Relaxation rate of a facilitated spin chain with additive rates

In equilibrium the sites of an infinite chain independently hold 0 or 1, with probabilities 1/4 and 3/4. Site i is redrawn at a rate equal to the number of the sets {i + 1, i + 2} and {i + 2, i + 3} that hold only 1's. Bound the generator's gap Δ.

All bounds are rounded outwards (lower ones down, upper ones up). The percentage width comes from the printed bounds.

Minus the generator is H = Σhᵢ, where hᵢ = g(1 − average over site i), and the rate g depends on the context, which is written with a dot for that site. A site with 111 on its right is always mobile, so that string can spread to free any site, and only constants are invariant.

On 2 free sites (in parentheses) between fixed ones, the nonzero blocks of H are
(00,01)011 (and 3 more with this spectrum): [[3,−3], [−1,1]]/4, eigenvalues 0, 1
(00,01,10,11)110: [[6,−3,−3,0], [−1,7,0,−6], [−1,0,4,−3], [0,−2,−1,3]]/4, eigenvalues 0, 1, 3/2, 5/2
(00,01,10,11)111: [[9,−6,−3,0], [−2,8,0,−6], [−1,0,7,−6], [0,−2,−2,4]]/4, characteristic polynomial x(x − 2)(2x² − 10x + 11), eigenvalues 0, (5 − √3)/2, 2, (5 + √3)/2

On 3 free sites, the slowest blocks of H are
(000,001)011 (and 4 more with this spectrum): [[3,−3], [−1,1]]/4, eigenvalues 0, 1
(000,001,010,011,100,101,110,111)110: [[6,−3,−3,0,0,0,0,0], [−1,10,0,−6,0,−3,0,0], [−1,0,4,−3,0,0,0,0], [0,−2,−1,9,0,0,0,−6], [0,0,0,0,6,−3,−3,0], [0,−1,0,0,−1,8,0,−6], [0,0,0,0,−1,0,4,−3], [0,0,0,−2,0,−2,−1,5]]/4, characteristic polynomial x(x − 1)(2x − 3)(2x − 5)(64x⁴ − 512x³ + 1376x² − 1456x + 483), eigenvalues 0, 0.608, 1, 3/2, 1.63, …
(000,001,010,011,100,101,110,111)111: [[9,−6,−3,0,0,0,0,0], [−2,11,0,−6,0,−3,0,0], [−1,0,7,−6,0,0,0,0], [0,−2,−2,10,0,0,0,−6], [0,0,0,0,9,−6,−3,0], [0,−1,0,0,−2,9,0,−6], [0,0,0,0,−1,0,7,−6], [0,0,0,−2,0,−2,−2,6]]/4, characteristic polynomial x(x − 2)(2x² − 10x + 11)(16x⁴ − 160x³ + 552x² − 768x + 351), eigenvalues 0, 0.907, (5 − √3)/2, 2, 2.03, …
(010,011,110,111)011: [[3,−3,0,0], [−1,4,0,−3], [0,0,3,−3], [0,−1,−1,2]]/4, eigenvalues 0, 1/2, 1, 3/2

Upper bounds. A test function Σₓe^(ikx)uₓ gives Δ ≤ f/S, its Dirichlet form over its variance, per site. Below, [w] is 1 where the string w occurs and 0 elsewhere. For u = [101010] at k = π, f sums probability × rate × |change|² over one direction of each move that contributes: 1010(1→0)011 243/65536 × 1/4 × 1; 10101(1→0)011 0.002781 × 1/4 × 1; 10101(1→0)110 0.002781 × 1/4 × 1; 10101(1→0)111 0.008343 × 1/2 × 1. S is the Fourier sum of the covariances at all distances, and both come from unrounded values. The best few distinct bounds from each length of string, with k the best multiple of π/2 or π/3 for each u:
u | mean | covariance at distance 0, 1, … | k | S | f | Δ ≤
[0] | 1/4 | 3/16 | 0 | 3/16 | 27/128 | 9/8
[00] | 1/16 | 15/256, 3/256 | 0 | 21/256 | 189/2048 | 9/8
[10] | 3/16 | 39/256, −9/256 | π | 57/256 | 459/2048 | 153/152
[010] | 3/64 | 183/4096, −9/4096, 27/4096 | π | 255/4096 | 189/4096 | 63/85
[110] | 9/64 | 495/4096, −81/4096, −81/4096 | π/2 | 657/4096 | 567/4096 | 63/73
[1010] | 9/256 | 0.0339, −81/65536, 351/65536, −81/65536 | π | 3249/65536 | 567/16384 | 252/361
[01010] | 9/1024 | 0.00871, −0.0000772, 0.00157, −0.0000772, … | π | 0.01263 | 567/65536 | 0.686
[101010] | 27/4096 | 0.00655, −0.0000435, 0.00119, −0.0000435, … | π | 0.009571 | 0.006489 | 0.678
Optimizing u on 2, 3, 7, 9 sites (2, 4, 64, 256 parameters, 0.3 s) gives Δ ≤ 1.004, 0.619, 0.359, 0.313.

Lower bounds. Let εₘ be the least nonzero level of m consecutive terms with the worst fixed boundary. Terms more than 3 apart commute, so their products are ≥ 0, and ‖h‖ ≤ 2. Squaring the block and adding its translates, as Knabe did, then gives Δ ≥ (mεₘ − 3² × 2)/(m − 3), which no length below makes positive. More flexibly, a semidefinite program makes Σᵢⱼhᵢhⱼ/(m − |i − j|) − γΣhᵢ/m + Y⊗1 − 1⊗Y ≥ 0 on the block, where Y acts on the excited states of m − 1 terms, within each class of strings that they connect. Over all translates Y cancels and only distant products are missing, so H² ≥ γH and Δ ≥ γ.
m | largest matrix | εₘ ≥ | that boundary | unknowns in Y | γ | seconds
4 | 16 | 1/2 | …011 | 79 | fails (≈ −0.12) | 0.04
5 | 32 | 0.3815 | …011 | 351 | 0.0622 | 0.2
6 | 64 | 0.3738 | …011 | 1486 | 0.142 | 1
7 | 128 | 0.3407 | …011 | 6125 | 0.172 | 53
8 | 256 | 0.3310 | …011 | – | not run | 0.2
9 | 512 | 0.3111 | …011 | – | not run | 0.8

What mattered at m = 6. Each version of that inequality is limited by a worst block state (uncertified), whose products at distance 0, 1, … add up to about the best γ, in units of its energy. With Y = 0 it has 21, 9, 25, 25, 10, 10% of its energy on successive terms, whereas Y forces equal shares.
version | % of its energy in the leading contexts | products by distance | γ
Y = 0 | ·111: 70, ·011: 24, ·110: 6 | 1.698, 0.035, −1.480, −0.508, 0.033, 0.019 | none
no products beyond distance 3 | ·111: 67, ·011: 20, ·110: 13 | 1.671, −0.033, −1.496, −0.219 | none
full | ·111: 64, ·011: 22, ·110: 14 | 1.640, −0.038, −1.262, −0.264, 0.049, 0.016 | 0.142

So 0.172 ≤ Δ ≤ 0.313, a width of 45% of the upper bound.